Ground-state conditions that use the Hamiltonian: one C–C π bond and two C–H σ bonds of [3]dendralene

[3]dendralene (C₆H₈, SMILES C=CC(=C)C=C, with its heavy atoms numbered from the left). Bond lengths in Å: C1–C2 1.33; C1–H7, C1–H8 1.08. We keep 6 electrons in 6 localized RHF/6-31G orbitals, and freeze the other 38. Filled in the mean field: 1 = σ(C1–H7), 2 = σ(C1–H8), 3 = π(C1–C2). Empty: 4 = π*(C1–C2), 5 = σ*(C1–H8), 6 = σ*(C1–H7).

H = Σ h_pq E_pq + ½ Σ (pq|rs)(E_pq E_rs − δ_qr E_ps), where E_pq = a_p†a_q + b_p†b_q, and a and b annihilate up and down electrons. Our bounds are for this finite model, defined by these rounded integrals, with h_pq = h_qp, (pq|rs) = (qp|rs) = (rs|pq) and all others zero. Repulsion integrals under 10 were replaced by their mean field. All energies are in millihartree.
h11 = −2886, h22 = −2882, h33 = −2264, h44 = −2037, h55 = −1989, h66 = −1977, h12 = −139, h13 = −2, h15 = −49, h16 = −314, h25 = −318, h26 = −49, h34 = −398, h45 = 1, h46 = 5, h56 = −16
(11|11) = 693, (11|22) = 407, (11|33) = 369, (11|44) = 393, (11|55) = 415, (11|66) = 645, (22|22) = 690, (22|33) = 368, (22|44) = 393, (22|55) = 645, (22|66) = 412, (33|33) = 443, (33|44) = 459, (33|55) = 366, (33|66) = 365, (44|44) = 498, (44|55) = 392, (44|66) = 391, (55|55) = 651, (55|66) = 421, (66|66) = 651
(12|12) = 17, (13|13) = 19, (14|14) = 25, (15|15) = 21, (16|16) = 159, (23|23) = 18, (24|24) = 25, (25|25) = 159, (26|26) = 21, (34|34) = 136, (35|35) = 12, (36|36) = 12, (45|45) = 18, (46|46) = 18, (56|56) = 22
(11|12) = 17, (11|25) = 99, (11|26) = 30, (11|34) = 111, (22|12) = 17, (22|15) = 30, (22|16) = 98, (22|34) = 109, (33|16) = 73, (33|25) = 74, (33|56) = −18, (44|16) = 86, (44|25) = 87, (44|56) = −15, (55|12) = 11, (55|15) = 23, (55|16) = 104, (55|25) = −10, (55|34) = 106, (66|12) = 11, (66|16) = −14, (66|25) = 104, (66|26) = 23, (66|34) = 106
(12|15) = 16, (12|16) = 11, (12|25) = 11, (12|26) = 16, (12|34) = 13, (12|56) = 14, (13|14) = 21, (13|24) = 10, (13|36) = 13, (13|46) = 15, (14|23) = 10, (14|24) = 14, (14|36) = 15, (14|45) = 10, (14|46) = 18, (15|26) = 13, (15|56) = 18, (16|25) = 41, (16|34) = 36, (16|56) = −10, (23|24) = 21, (23|35) = 13, (23|45) = 15, (24|35) = 15, (24|45) = 18, (24|46) = 10, (25|34) = 36, (25|56) = −10, (26|34) = 10, (26|56) = 18, (35|45) = 14, (36|46) = 14

We want to raise a lower bound on the energy E of the lowest singlet by using that it is an eigenstate, and not just any state. The variational 2-RDM (two-electron reduced density matrix) lower bound, or bootstrap, is a semidefinite program. Its unknowns are the one- and two-body moments (expectation values), and it minimizes ⟨H⟩ under conditions that the true state meets. The moments that it finds, the minimizer, need not be those of any state. They can be taken real, and averaged over spin rotations. They obey the sum rules ⟨N⟩ = 6, ⟨E_pq N⟩ = 6⟨E_pq⟩ and ⟨S²⟩ = 0, with ⟨b_p†a_q S₊⟩ = 0 since S₊ = Σ a_p†b_p annihilates a singlet. The usual conditions are ⟨O†O⟩ ≥ 0 for every O that removes two electrons (the P condition), adds two (Q) or moves one (G), and each splits into a singlet and a triplet block by the spin of O. We first tried the removal, attachment and spin-flip conditions below on top of P, Q and G, with thresholds just under the exact ones, but together they closed under 1% of the gap. So, to give them more to do, we start with Q alone. At each step we try further conditions, going on to larger ones, up to a limit, if none gains much. We shortlist them by their results, and from that list keep the cheapest that gains at least nine tenths as much as the best.

For orbital 1, say, α1 = a1†a1, β1 = b1†b1, α1′ = 1 − α1, n1 = E11, m1 = 2 − n1, S1 is its spin, and z1, s1 and d1 project on zero, single and double occupation. A configuration lists the number of electrons in each orbital. The upper bound comes from a trial state, here the lowest singlet eigenvector, at −9832.073. Its main configurations, with their weights rounded down, are 222000 94.5%, 220200 3.3%, 202020 0.73%, 022002 0.72%, 211110 0.17%, 121101 0.17%. Numbers are computed in floating point unless they are called proved. Proved bounds are rounded outwards. Unproved energies and gains can be off by 1 in their last digit, as we round them so that they add up. Working uses the printed numbers, an expectation value given without working uses the unrounded moments, and a 0 may be a small number rounded.

Erdahl's T1 condition is ⟨O†O + OO†⟩ ≥ 0 for any sum O of products of three annihilators. The three-body terms cancel.
If O takes the state into sectors whose energies are all at least E + Δ, then ⟨O†[H, O]⟩ ≥ Δ⟨O†O⟩. With O a combination of single annihilators (removal) or creators (attachment), this is a matrix condition on the two-body moments, as in the extended Koopmans theorem. For spin flips, O is a combination of the a_p†b_q, and we add the same inequality for O†, which cancels the three-body terms.

We need proved thresholds Δ. The trial state proves E ≤ −9832.072, and P, Q, G and all of T1 prove these bounds on the neighbouring sectors, all rounded outwards.
Removing an electron gives a doublet, at least −9438.002. So removal energies are at least −9438.002 − (−9832.072) ≥ 394.
Adding an electron gives a doublet, at least −9557.815. So attachment energies are at least −9557.815 − (−9832.072) ≥ 274.
Flipping a spin gives a triplet, at least −9615.044. So spin-flip energies are at least −9615.044 − (−9832.072) ≥ 217.

Step 1. Q alone gives −11445.574, which leaves a gap of 1613.501. We show a few of the moments, rounded, in units of 10⁻³. We mostly pick ones that differ a lot from the trial state's, or that a test below depends on.
moment | meaning | trial state | minimizer
d4 | π*(C1–C2) doubly occupied | 35 | 1000
d5 | σ*(C1–H8) doubly occupied | 8 | −1922
n4 | electrons in π*(C1–C2) | 74 | 1999
n5 | electrons in σ*(C1–H8) | 18 | −923
n5n6 | electrons in σ*(C1–H8) times electrons in σ*(C1–H7) | 1 | 6624
S5·S6 | spin correlation of σ*(C1–H8) and σ*(C1–H7) | −1 | −2145
E61 | an electron from σ(C1–H7) to σ*(C1–H7) | −1 | 385
Against the trial state, the minimizer changes the terms of H that move no electrons by −1399.02. Among the others, it saves most on moving an electron from σ(C1–H7) to σ*(C1–H7) (−134.89), then an electron from σ(C1–H8) to σ*(C1–H8) (−122.72), then two electrons from σ(C1–H7) and σ(C1–H8) to σ*(C1–H8) and σ*(C1–H7) (−90.12).
With K = n4 + n5 + n6 electrons excited, ⟨K(K − 1)⟩/⟨K⟩ would be 1 for double excitations alone. It is 1.06 in the trial state and 1.33 in the minimizer, whose excitations come in larger bunches.

The largest Δ at which each condition holds in the trial state is 411 for removal, 295 for attachment and 219 for spin flips, and in the minimizer −178, 698 and −24. That leaves out the eigenvectors of the right-hand side's matrix with eigenvalues under 0.0001.

At each step we search separately for broken removal, attachment and spin-flip inequalities, and reserve up to two numbered tests for them in this step, and up to one in each later step, even if other kinds of test promise more. To find the other numbered tests, we scan thousands of simple inequalities at the minimizer, and pick a few that it breaks, favouring short ones with a large estimated gain.

(1) This tests the energy of removing an electron from π*(C1–C2), with O = b4. We write out the commutator's largest terms, with the moments as plain numbers, and add the others last.
⟨O†[H, O]⟩ = ⟨−498 d4 − 191.5 n4n5 − 191 n4n6 − 133.5 n4 − 86 E61n4 − 87 E52n4 + 190.25 m1n4 + …⟩ = −498(0.9996) − 191.5(−1.8446) − 191(−1.8336) − 133.5(1.9991) − 86(0.7688) − 87(0.7245) + 190.25(0.1658) + 42.39 ≈ −116.44
⟨O†O⟩ = ⟨½ n4⟩ = 0.9996
With Δ = 394, ⟨O†[H, O]⟩ − Δ⟨O†O⟩ = −116.44 − 394(0.9996) ≈ −510.28, which is impossible. The trial state gives 14.15.

(2) This tests the energy of flipping a spin in σ*(C1–H8), with O = a5†b5.
⟨[O†, [H, O]]⟩ = ⟨−104 E52n6 + (176/3) S5·S6 − 87 E52n4 − 41 E61E52 − 24 E61n5 + 99 E52m1 − 41 E61E25 + …⟩ = −104(−1.2675) + (176/3)(−2.1453) − 87(0.7245) − 41(−1.232) − 24(−1.3248) + 99(−0.1804) − 41(0.2917) + 5.46 ≈ 0.88
⟨O†O + OO†⟩ = ⟨n5 − 2 d5⟩ = 2.9224
With Δ = 217, ⟨[O†, [H, O]]⟩ − Δ⟨O†O + OO†⟩ = 0.88 − 217(2.9224) ≈ −633.28, which is impossible. The trial state gives 3.19.

T2 is like T1, but for products of a creator followed by two annihilators. T2′ extends T2 by letting each of its two squares add its own single annihilators, on any of the same orbitals, to O.
(3) This tests the spins and occupations of σ*(C1–H8) and σ*(C1–H7) with the T2′ operators u = a5 and v = b6†b5a6, writing (u,v) for ⟨u†v + vu†⟩.
⟨u†u⟩ = ⟨α5⟩ = −461, which is already impossible
(v,v) = ⟨β5α6β6′ + β5′α6′β6⟩ = ⟨β6 + β5α6 − β5β6 − α6β6⟩ = −458 + 2371 − 941 − (−1916) = 2888
⟨u†v⟩ = ⟨a5†b6†b5a6⟩ = 1430
For O = 2u − v and R = −v, ⟨O†O + RR†⟩ = 4(−461) + 2888 − 4(1430) = −4676, which is impossible. The trial state gives 37.

Three sets in braces give the orbitals for each of O's three factors. Doublet or quartet limits O to that spin.
A condition's cost is its number of Lagrange multipliers: one for an equation or inequality, and r(r + 1)/2 for each spin block with r rows, which makes 2034 for P, Q and G. Its least eigenvalue is that of its matrix at the current minimizer, in the moments' units, with a row for each distinct product of operators. Its gain is the rise in the bound when we add it and solve again.
To search for good orbitals for a type of condition, we estimate the gains of many choices, solve with up to three of the most promising, and list the best. Other candidates may just take the orbitals of a numbered test. In all we solve with 17 conditions, and list 12. From a long list like this one we also drop some at random, but never the best of all.
condition | cost | least eigenvalue | gain
(2) alone | 1 | – | 340.880
(1) alone | 1 | – | 660.131
(3) with any coefficients | 3 | −989 | 644.370
attachment energies ≥ 274 | 21 | – | 0.000
removal energies ≥ 394 | 21 | – | 710.950
T2′ on {6}†{5}{6} | 22 | −5199 | 1077.309
triplet P | 120 | −500 | 955.253
quartet T2 on {5,6}†{1,4,5,6}{2,4,5,6} | 210 | −2922 | 1366.173
singlet P | 231 | −1968 | 1498.173
singlet G | 666 | −5936 | 1593.643
triplet G | 666 | −2968 | 1520.880
spin-flip energies ≥ 217 | 666 | – | 488.695
We keep singlet P, and the gap falls to 115.328.

Step 2.
moment | meaning | trial state | minimizer
z2 | σ(C1–H8) empty | 8 | 43
m3n6 | holes in π(C1–C2) times electrons in σ*(C1–H7) | 3 | 146
n5n6 | electrons in σ*(C1–H8) times electrons in σ*(C1–H7) | 1 | 161
E52E43 | electrons from σ(C1–H8) to σ*(C1–H8) and from π(C1–C2) to π*(C1–C2) | −52 | −697
E61E52 | electrons from σ(C1–H7) to σ*(C1–H7) and from σ(C1–H8) to σ*(C1–H8) | −53 | −621
⟨K(K − 1)⟩/⟨K⟩ is 4.34, against 1.06 in the trial state.

(4) This tests the energy of removing an electron from π(C1–C2) and π*(C1–C2), with O = −b3 + b4.
⟨O†[H, O]⟩ = ⟨384 − 136 E43² + 391 m3n4 − 524.5 n4 + 44.5 E52E43 − 498 d4 + 43.5 E61E43 + …⟩ = 384 − 136(−0.4483) + 391(0.1559) − 524.5(0.0856) + 44.5(−0.6974) − 498(0.0553) + 43.5(−0.6166) + (−9.67) ≈ 365.96
⟨O†O⟩ = ⟨1 − ½ m3 + ½ n4 − E43⟩ = 0.9682
With Δ = 394, ⟨O†[H, O]⟩ − Δ⟨O†O⟩ = 365.96 − 394(0.9682) ≈ −15.51, which is impossible. The trial state gives 23.35. Mixing in 15.51/38.86 ≈ 40% of the trial state would repair it, so alone it can close at most that much of the gap.

(5) X = α1′ + α2′ − β2′ takes integer values, so X(X − 1) ≥ 0.
⟨½X(X − 1)⟩ = ⟨β2′ + α1′α2′ − α1′β2′ − α2′β2′⟩ = 37 + 23 − 29 − 43 = −12, which is impossible. The trial state gives 1.1.

We can ask that a few orbitals have a positive reduced density matrix, with only the electron numbers and spins that the other orbitals can complete. Its higher moments are new unknowns, shared with any other condition on those orbitals. The stability condition is ⟨[O†, [H, O]]⟩ ≥ 0 for every combination O of the E_pq, which keeps N and S and so can't lower the energy. A density matrix has a row for each allowed state. Higher moments are chosen to make the least eigenvalue as large as possible, even where kept conditions share them.
We solve with 14 conditions, and list 11.
condition | cost | least eigenvalue | gain
(4) alone | 1 | – | 0.612
density matrix of {1,2} | 15 | −4.0 | 3.013
removal energies ≥ 394 | 21 | – | 0.697
attachment energies ≥ 274 | 21 | – | 1.448
triplet P | 120 | −115 | 18.019
quartet T2 on {1,2,5}†{1,5,6}{2,5,6} | 171 | −160 | 45.027
T2 on {2,5,6}†{6}{1,2,5} | 216 | −204 | 46.937
stability condition | 666 | – | 0.000
singlet G | 666 | −519 | 100.023
triplet G | 666 | −84 | 23.043
spin-flip energies ≥ 217 | 666 | – | 1.156
The last addition has cut the gain of removal energies ≥ 394 from 710.950 to 0.697. We keep singlet G, and the gap falls to 15.305.

Step 3.
moment | meaning | trial state | minimizer
m1n4 | holes in σ(C1–H7) times electrons in π*(C1–C2) | 4 | 49
m2n4 | holes in σ(C1–H8) times electrons in π*(C1–C2) | 4 | 50
S1·S5 | spin correlation of σ(C1–H7) and σ*(C1–H8) | 0 | 4
E52² | a pair from σ(C1–H8) to σ*(C1–H8) | −175 | −235
E41E63 | electrons from σ(C1–H7) to π*(C1–C2) and from π(C1–C2) to σ*(C1–H7) | −33 | −175
⟨K(K − 1)⟩/⟨K⟩ is 2.82, against 1.06 in the trial state.

(6) This tests the energy of flipping a spin in π*(C1–C2), σ*(C1–H8) and σ*(C1–H7), with O = a4†b4 + a5†b5 + a6†b6.
⟨[O†, [H, O]]⟩ = ⟨28 E41E63 + 28 E42E53 + (112/3) E51E62 − 96 E52E34 − 28 E52E43 − 96 E61E34 − (112/3) E61E52 + …⟩ = 28(−0.1747) + 28(−0.1703) + (112/3)(−0.0907) − 96(0.0167) − 28(−0.0538) − 96(0.0146) − (112/3)(−0.0365) + 2.99 ≈ −10.19
⟨O†O + OO†⟩ = ⟨n4 + n5 + n6 − 2 d4 − 2 d5 − 2 d6 + (8/3) S4·S5 + (8/3) S4·S6 + (8/3) S5·S6⟩ = −0.0088
With Δ = 217, ⟨[O†, [H, O]]⟩ − Δ⟨O†O + OO†⟩ = −10.19 − 217(−0.0088) ≈ −8.28, which is impossible. The trial state gives 1.33.

(7) The spin of σ(C1–H7) can couple to σ*(C1–H8) only while that holds one electron, and S1·S5 is −¾ in a singlet and ¼ in a triplet. So S1·S5 ≤ ¼ s5.
⟨¼ s5 − S1·S5⟩ = ¼(−4) − 4 = −5, which is impossible. The trial state gives 0.5.

We solve with 15 conditions, and list 11.
condition | cost | least eigenvalue | gain
(6) alone | 1 | – | 1.723
density matrix of {1,5} | 15 | −2.7 | 0.828
attachment energies ≥ 274 | 21 | – | 0.000
removal energies ≥ 394 | 21 | – | 0.000
(7) for every choice of orbitals | 30 | – | 2.116
quartet T2 on {1,2,3,4}†{2,5}{3,5} | 78 | −6.5 | 3.803
triplet P | 120 | −2.0 | 1.340
T2 on {2,5}†{1,6}{1,5,6} | 157 | −9.9 | 3.959
T2 on {2,5,6}†{6}{1,2,5} | 216 | −7.9 | 3.477
triplet G | 666 | −40 | 9.685
spin-flip energies ≥ 217 | 666 | – | 1.832
The last addition has raised the gain of spin-flip energies ≥ 217 from 1.156 to 1.832. We keep triplet G, and the gap falls to 5.620.

Step 4. The unit is now 10⁻⁵.
moment | meaning | trial state | minimizer
m1n6 | holes in σ(C1–H7) times electrons in σ*(C1–H7) | 3334 | 4056
m2n4 | holes in σ(C1–H8) times electrons in π*(C1–C2) | 406 | 1310
m2n5 | holes in σ(C1–H8) times electrons in σ*(C1–H8) | 3371 | 4103
n4n5 | electrons in π*(C1–C2) times electrons in σ*(C1–H8) | 318 | 1160
E52² | a pair from σ(C1–H8) to σ*(C1–H8) | −17453 | −19213
Against the trial state, the minimizer changes the terms of H that move no electrons by +6.20. Among the others, it saves most on moving a pair from σ(C1–H8) to σ*(C1–H8) (−2.80), then a pair from σ(C1–H7) to σ*(C1–H7) (−2.68), then a pair from π(C1–C2) to π*(C1–C2) (−1.61).
⟨K(K − 1)⟩/⟨K⟩ is 1.44, against 1.06 in the trial state.

(8) This tests the amplitude for moving two electrons from σ(C1–H8) and σ*(C1–H8) to σ(C1–H7) and σ*(C1–H7) with the P operators u = a1a6 and v = a2a5.
⟨u†u⟩ = ⟨α1α6⟩ = ⟨α6 − α1′α6⟩ = 1027 − 1031 = −4, which is already impossible
⟨v†v⟩ = ⟨α2α5⟩ = ⟨α5 − α2′α5⟩ = 1044 − 1044 = 0
⟨u†v⟩ = ⟨a1†a6†a5a2⟩ = −25
For O = u + v, ⟨O†O⟩ = −4 + 0 + 2(−25) = −54, which is impossible. The trial state gives 91. So alone it can close at most 54/145 ≈ 37% of the gap.

(9) This tests the amplitude for moving a pair from σ(C1–H7) to σ(C1–H8) with the T1 operators u = a1b1a6 and v = a2b2a6.
(u,u) = ⟨α1β1α6 + α1′β1′α6′⟩ = ⟨α6 + α1′β1′ − α1′α6 − β1′α6⟩ = 1027 + 984 − 1031 − 997 = −17, which is already impossible
(v,v) = ⟨α2β2α6 + α2′β2′α6′⟩ = ⟨α6 + α2′β2′ − α2′α6 − β2′α6⟩ = 1027 + 1010 − 175 − 201 = 1661
(u,v) = ⟨a2†b2†b1a1⟩ = 386
For O = 6u − v, (O,O) = 36(−17) + 1661 − 12(386) = −3583, which is impossible. The trial state gives 1027. So alone it can close at most 3583/4610 ≈ 78% of the gap.

Braces limit O to some orbitals.
We solve with 35 conditions, and list 12.
condition | cost | least eigenvalue | gain
(8) alone | 1 | – | 0.060
(9) alone | 1 | – | 0.192
(9) with any coefficients | 3 | −102 | 0.200
attachment energies ≥ 274 | 21 | – | 0.000
removal energies ≥ 394 | 21 | – | 0.000
triplet P | 120 | −27 | 0.066
T2 on {2,5}†{1,6}{1,5,6} | 157 | −85 | 0.328
T1 on {1,2,5,6} | 220 | −174 | 1.480
spin-flip energies ≥ 217 | 666 | – | 0.002
density matrix of {1,2,5,6} | 860 | −7.7 | 2.425
T1 on {1,2,3,4,6} | 875 | −304 | 2.676
T2 on {1,2,5,6}†{3,4}{3,4,5,6} | 1386 | −363 | 1.764
We keep the density matrix of {1,2,5,6}, and the gap falls to 3.195.

Step 5. The unit is now 10⁻⁴.
moment | meaning | trial state | minimizer
m2m3 | holes in σ(C1–H8) times holes in π(C1–C2) | 33 | 106
m3n4 | holes in π(C1–C2) times electrons in π*(C1–C2) | 1421 | 1518
m3n6 | holes in π(C1–C2) times electrons in σ*(C1–H7) | 33 | 104
n4n6 | electrons in π*(C1–C2) times electrons in σ*(C1–H7) | 32 | 104
E43² | a pair from π(C1–C2) to π*(C1–C2) | −3647 | −3760
⟨K(K − 1)⟩/⟨K⟩ is 1.36, against 1.06 in the trial state.

(10) This tests the amplitude for moving two electrons from σ(C1–H7) and π*(C1–C2) to π(C1–C2) and σ*(C1–H7) with the T1 operators u = a3a4b6, v = a1a4b4 and w = a1a6b6.
(u,u) = ⟨α3α4β6 + α3′α4′β6′⟩ = ⟨α3′ − α3′α4 − α3′β6 + α4β6⟩ = 381 − 381 − 27 + 27 = 0
(v,v) = ⟨α1α4β4 + α1′α4′β4′⟩ = ⟨α1′ − α1′α4 − α1′β4 + α4β4⟩ = 100 − 25 − 26 + 378 = 427
(w,w) = ⟨α1α6β6 + α1′α6′β6′⟩ = ⟨α1′ − α1′α6 − α1′β6 + α6β6⟩ = 100 − 97 − 92 + 91 = 2
(u,v) = ⟨a3†b6†b4a1⟩ = −69
(u,w) = ⟨a1†a6†a4a3⟩ = 0
(v,w) = ⟨a6†b6†b4a4⟩ = 11
For O = 8u + v − w, (O,O) = 64(0) + 427 + 2 + 16(−69) − 16(0) − 2(11) = −697, which is impossible. The trial state gives 301.

We solve with 11 conditions, and list 8.
condition | cost | least eigenvalue | gain
(10) with any coefficients | 6 | −11 | 0.549
attachment energies ≥ 274 | 21 | – | 0.000
removal energies ≥ 394 | 21 | – | 0.000
T1 on {1,3}{4,6}{4,6} | 39 | −21 | 0.681
triplet P | 120 | −0.16 | 0.000
quartet T2 on {1,2,3,4,6}†{2,4,5}{3,4,5} | 465 | −25 | 1.059
spin-flip energies ≥ 217 | 666 | – | 0.001
T2 on {2,3,4,5,6}†{3,4}{1,3,4} | 940 | −28 | 1.088
We keep quartet T2 on {1,2,3,4,6}†{2,4,5}{3,4,5}, and the gap falls to 2.136.

How much does the threshold matter? The least removal energy, from the sectors' lowest eigenvalues, is 396.6. We impose the removal condition with several thresholds, valid or not.
Δ | bound at the start | with our other additions
194 | −10925.835 | −9834.209
394 | −10734.624 | −9834.209
415 | −10690.659 | −9834.055
430 | −10654.843 | −9830.304
510 | −10446.413 | over 100 above the trial state
From Δ = 430 on, a result lies above the trial state's −9832.073. So a threshold that is only guessed can give a false bound.

Our five additions cost 2888. Leaving out each addition in turn would lose 1.055, 26.932, 3.687, 1.789 and 1.059. For comparison, P, Q and G leave 5.554 alone, or 0.051 with all of T2′.

For the conditions that we kept, the Lagrange multipliers write H as a constant plus terms with nonnegative expectation values (a sum-of-squares certificate, too long to print). Rounding them and the trial state, checking in exact arithmetic and rounding the result outwards proves −9834.209 ≤ E ≤ −9832.072.
Evaluating the certificate in the trial state shows where the remaining gap is, rounded so as to add up: 0.265 in Q, 0.066 in singlet P, 0.973 in singlet G, 0.183 in triplet G, 0.198 in the density matrix of {1,2,5,6} and 0.451 in quartet T2 on {1,2,3,4,6}†{2,4,5}{3,4,5}.